Delsarte–Yudin bounds for 60 particles on the sphere S¹⁹ with the Gaussian core exp(−2.5r²)

N = 60 classical particles lie on the unit sphere in ℝ²⁰, and r is the chord between two. The energy E sums exp(−2.5r²) over all 1770 pairs, and E₀ is its minimum.

Bounds are rounded outwards (lower ones down, upper ones up). Gaps come from the printed bounds, and shares of the gap are rounded so that they add up.

With t = x·y = 1 − r²/2, a pair has f(t) = exp(5t − 5). The zonal polynomials of S¹⁹ are P₁ = t, P₂ = (20t² − 1)/19, P₃ = (22t³ − 3t)/19, P₄ = (176t⁴ − 44t² + 1)/133, … By the addition theorem, each structure factor S_k = 1 + (1/30) Σ_pairs P_k(t) is a sum of squares. For h = Σ c_k P_k,
E = 1800 c₀ − 30 h(1) + Σ_pairs (f − h) + 30 Σ_(k≥1) c_k S_k,
so E₀ ≥ 1800 c₀ − 30 h(1) if h ≤ f and c₁, c₂, … ≥ 0.

Where should h touch f? The uniform moments are ⟨t^j⟩ = 0, 1/20, 0, 3/440, … If S₁ to S_m vanished, a particle's 59 partners would have Σ t^j = 60⟨t^j⟩ − 1 = −1, 2, −1, −13/22, … up to j = m. Rule m, the Gauss or Radau quadrature for these sums, puts w partners at each root t of a polynomial. As f's derivatives are nonnegative, its Hermite interpolant there is an h ≤ f. Each has c_k ≥ 0, and proves E₀ ≥ 30 Σ w f. The last column is the rule's own 1 + Σ w P_(m+1)(t), which no real configuration can make negative. All entries are calculated from the unrounded t and w.
m | polynomial | t (w) | f(t) | lower bound | S_(m+1)
1 | 59t + 1 | −0.017 (59) | 0.006190 | 10.95 | −2.1
2 | (t + 1)(58t − 1) | −1 (1.98), 0.017 (57.02) | 4.540×10⁻⁵, 0.007345 | 12.56 | −1.1
3 | 39t² + 19t − 1 | −0.535 (6.56), 0.048 (52.44) | 0.0004641, 0.008562 | 13.560 | 1.5
At m = 4, the rule has a root outside (−1, 1). Rule 3 has S₅ = 1.1, S₆ = 0.88, S₇ = 1.0, S₈ = 1.0, S₉ = 1.0, and nothing negative up to k = 16, so by duality those degrees add nothing.

For an explicit h of degree 3, round the nodes to −0.55, −0.55, 0.05, 0.05 (doubled where h is tangent). Calculated unrounded and shown to 6 decimals, f's divided differences are
order 0: 0.000431, 0.000431, 0.008652, 0.008652
order 1: 0.002154, 0.013702, 0.043258
order 2: 0.019246, 0.049261
order 3: 0.050025
h = 0.000431 + 0.002154(t + 0.55) + 0.019246(t + 0.55)² + 0.050025(t + 0.55)²(t − 0.05)
= 0.006681 + 0.035706t + 0.071773t² + 0.050025t³
= 0.010269 + 0.042528 P₁ + 0.068184 P₂ + 0.043203 P₃.
Here f − h = (t + 0.55)²(t − 0.05)² f⁽⁴⁾(ξ)/24 ≥ 0, h(1) = 0.16418 and E₀ ≥ 13.55.

The best of 1000 numerical descents has, numerically, 9 kinds of site, with t from −0.772 to 0.256. Its verified energy gives 13.560 ≤ E₀ ≤ 14.079. Random positions average 21.914, so the correlation energy (the amount that the upper bound saves) is 7.835. Relative to the correlation energy, the gap is 40% at degree 1, 19% at 2 and 6.6% at 3.

Of the remaining gap of 0.519, Σ (f − h) supplies 78.3% (all shares are uncertified, and from unrounded values). Here the trial's pairs are assigned to the relaxed optimum's nearest shell in t:
r | partners, relaxed | partners, trial | share of gap
1.380 | 52.4 | 54.6 | 73.3%
1.752 | 6.56 | 4.4 | 5.0%
The S_k supply 21.7%. Forbidding P_k at degree 3 adds the last column to the relative gap. A 0 means zero within the solvers' tolerance.
k | c_k | relaxed S_k | trial S_k | share of gap | loss
1 | 0.0425 | 0 | 1.9×10⁻⁵ | under 0.1% | 154%
2 | 0.0684 | 0 | 0.016 | 6.3% | 33%
3 | 0.0441 | 0 | 0.060 | 15.4% | 13%

No slack term can exceed the gap, so a ground state has every r ≥ 0.4 (by interval bounds on the last f − h; the trial's least is 1.220) and S₁ ≤ 0.519/(30c₁) ≤ 0.41, or |Σx| ≤ 5.0.